Moment hierarchy for a compass-type model on the frustrated bilayer kagome lattice, K = (1, 1, 1)

Spins 1/2 with Pauli matrices σ = (X, Y, Z) sit on the infinite frustrated bilayer kagome lattice. Its 2D cell has six sites (A1 to A6), and A3(−1,1) is A3 shifted by (−1,1) cells. Each cell's 27 bonds form three symmetry classes:
class 1, K₁ = 1: x-bonds A1–A3, A1–A3(−1,1), A1–A4, A1–A4(0,1), A2–A5, A2–A5(1,−1), A2–A6, A2–A6(1,0), A3–A4, A3–A4(1,0), A5–A6, A5–A6(0,1) (in a layer, making separate nets)
class 2, K₂ = 1: x-bonds A1–A5, A2–A3, A4–A6 (rungs, making dimers)
class 3, K₃ = 1: y-bonds A1–A2, A1–A2(−1,1), A1–A6, A1–A6(0,1), A2–A4, A2–A4(1,0), A3–A5, A3–A5(1,−1), A3–A6, A3–A6(1,0), A4–A5, A4–A5(0,−1) (diagonals between the layers, making a connected net)
H = Σ K σᵞᵢσᵞⱼ counts each bond once. Here γ is the bond's own axis. Bound the ground-state energy per site, e.

Bounds and proved ranges are rounded outwards (lower ends down, upper ends up). Gaps and percentages come from the printed numbers.

Let k₁, k₂, k₃ be the means of ⟨σᵞσᵞ⟩ over each class. Then e = 2k₁ + 0.5 k₂ + 2k₃. Squares give a first bound. Products are symmetrized, so that anticommuting strings cancel, and a string outside H is bounded by ±1.
Call A1 site 0 and A3, A4, A4(0,1), A3(−1,1), A5, A2, A6, A6(0,1), A2(−1,1) sites 1 to 9, with T₁ = X₀X₁+X₀X₂+X₀X₃+X₀X₄, T₂ = X₀X₅ and T₃ = Y₀Y₆+Y₀Y₇+Y₀Y₈+Y₀Y₉. For V = 5.19 + 0.82 T₁ + T₂ + 0.94 T₃,
  0 ≤ V² = 26.9361 + 8.5116 T₁ + 10.38 T₂ + 9.7572 T₃ + 0.6724 T₁² + 1.64 T₁T₂ + 1.5416 T₁T₃ + T₂² + 1.88 T₂T₃ + 0.8836 T₃².
On average T₁ = 4k₁, T₂ = k₂, T₃ = 4k₃, T₁² ≤ 12 + 4k₁, T₁T₂ ≤ 4, T₁T₃ = 0, T₂² = 1, T₂T₃ = 0 and T₃² ≤ 16, so 36.736 k₁ + 10.38 k₂ + 39.0288 k₃ ≥ −56.7025.
Multiplying by 0.05124 gives e ≥ −2.90544 + R, with the remainder R = 0.11765 k₁ − 0.03188 k₂ + 0.00017 k₃ (rounded away from zero). Since k₁ ≥ −1, k₂ ≤ 1 and k₃ ≥ −1, R ≥ −0.1497. So e ≥ −3.0552.

Any state bounds e from above. These repeat a unit along the given cell vectors, perhaps with commuting or disjoint gates on top, so that interval arithmetic can evaluate them on the infinite lattice.
optimized unit | repeated by | e ≤
six unentangled spins | (1,0) (0,1) | −2 + 10⁻⁶
six spins with 27 commuting gates exp(−iθSᶻSᶻ), one a bond, in local axes | (1,0) (0,1) | −2.1463
one 16-site and one 8-site cluster | (2,−2) (1,1) | −2.1023
one 16-site and one 8-site cluster joined by six 4-site gates | (2,−4) (1,0) | −2.1326

The matrix ⟨P†Q⟩ over any list of operators is positive semidefinite in every state. A ground state averaged over symmetries keeps its energy, so entries can be equated under translations and 24 point operations, and many vanish or coincide by spin symmetries and time reversal. Optimizing over the remaining entries, or moments, is a semidefinite program, whose dual certificate is verified in interval arithmetic. The list is centred on A1, with 1 included, and reach is the sum of an operator's sites' distances from the centre, in bonds. For example, with A1, A3, A5, A2 as sites 0 to 3, the matrix's real part includes
P \ Q | X₀ | X₁ | X₂ | iZ₀Y₃
X₀ | 1 | k₁ | k₂ | k₃
X₁ | k₁ | 1 | ⟨X₁X₂⟩ | 0
X₂ | k₂ | ⟨X₁X₂⟩ | 1 | 0
iZ₀Y₃ | k₃ | 0 | 0 | 1

rung | operators added (how many) | moments | e ≥ | relative gap to −2.1463 | uncertified k₁, k₂, k₃ | seconds
1 | X, Y, Z to reach 1 (30); H's own bond strings to reach 1 (9) | 21 | −2.5414 | 18% | −0.32, −0.54, −0.81 | <0.1
2 | X, Y, Z to reach 4 (270); H's own bond strings to reach 5 (149) | 537 | −2.4168 | 13% | −0.22, −0.45, −0.87 | 0.8
3 | other Pauli strings on bonds to reach 2 (232) | 1388 | −2.1827 | 1.7% | −0.15, −0.21, −0.89 | 3
4 | X, Y, Z to reach 7 (750); H's own bond strings to reach 8 (349); other Pauli strings on bonds to reach 4 (680) | 5322 | −2.1802 | 1.6% | −0.14, −0.20, −0.89 | 89

Starting from rung 3's −2.1827, each group of operators is either dropped or extended by one shell, and the extensions' gains were used to choose rung 4:
operators | e ≥ if dropped | next reach (how many) | moments | e ≥ if extended
X, Y, Z | −2.2169 | 5 (402) | 1484 | −2.1815
H's own bond strings | −2.1829 | 6 (203) | 1638 | −2.1827
other Pauli strings on bonds | −2.4168 | 3 (488) | 2824 | −2.1818
Dropping other Pauli strings on bonds costs most, 0.2341 or 643% of that rung's gap. Of the extensions that were run, that of X, Y, Z gains most, 0.0012 or 3.3% of that rung's gap.

Rung 4 raises the −3.0552 worked out above to −2.1802, with a separate certificate that isn't printed. So −2.1802 ≤ e ≤ −2.1463, which is 0.1463 to 0.1802 below the unentangled state's −2. Minimizing and maximizing a mean under rung 3 and e ≤ −2.1463 bounds it too.
symmetry-averaged mean | rung 4, uncertified | best trial state | proved range
k₁ | −0.145 | −0.106 | −0.218 to −0.074
k₂ | −0.203 | −0.149 | −0.383 to −0.034
k₃ | −0.894 | −0.930 | −0.968 to −0.773

At other values of K₃, rung 3 and a state with commuting gates, its repeating unit and angles chosen afresh for each row, give these bounds, beside the rung's uncertified means:
K₃ | e ≥ | e ≤ | relative gap | k₁ | k₂ | k₃
0.25 | −1.2183 | −1.1838 | 2.9% | −0.33 | −0.88 | −0.24
0.5 | −1.4238 | −1.2817 | 11% | −0.29 | −0.58 | −0.55
0.75 | −1.7596 | −1.6926 | 4.0% | −0.21 | −0.34 | −0.78
1.25 | −2.6419 | −2.6181 | 0.91% | −0.11 | −0.15 | −0.94
1.5 | −3.1162 | −3.0991 | 0.55% | −0.09 | −0.11 | −0.96
2 | −4.0850 | −4.0750 | 0.25% | −0.07 | −0.08 | −0.98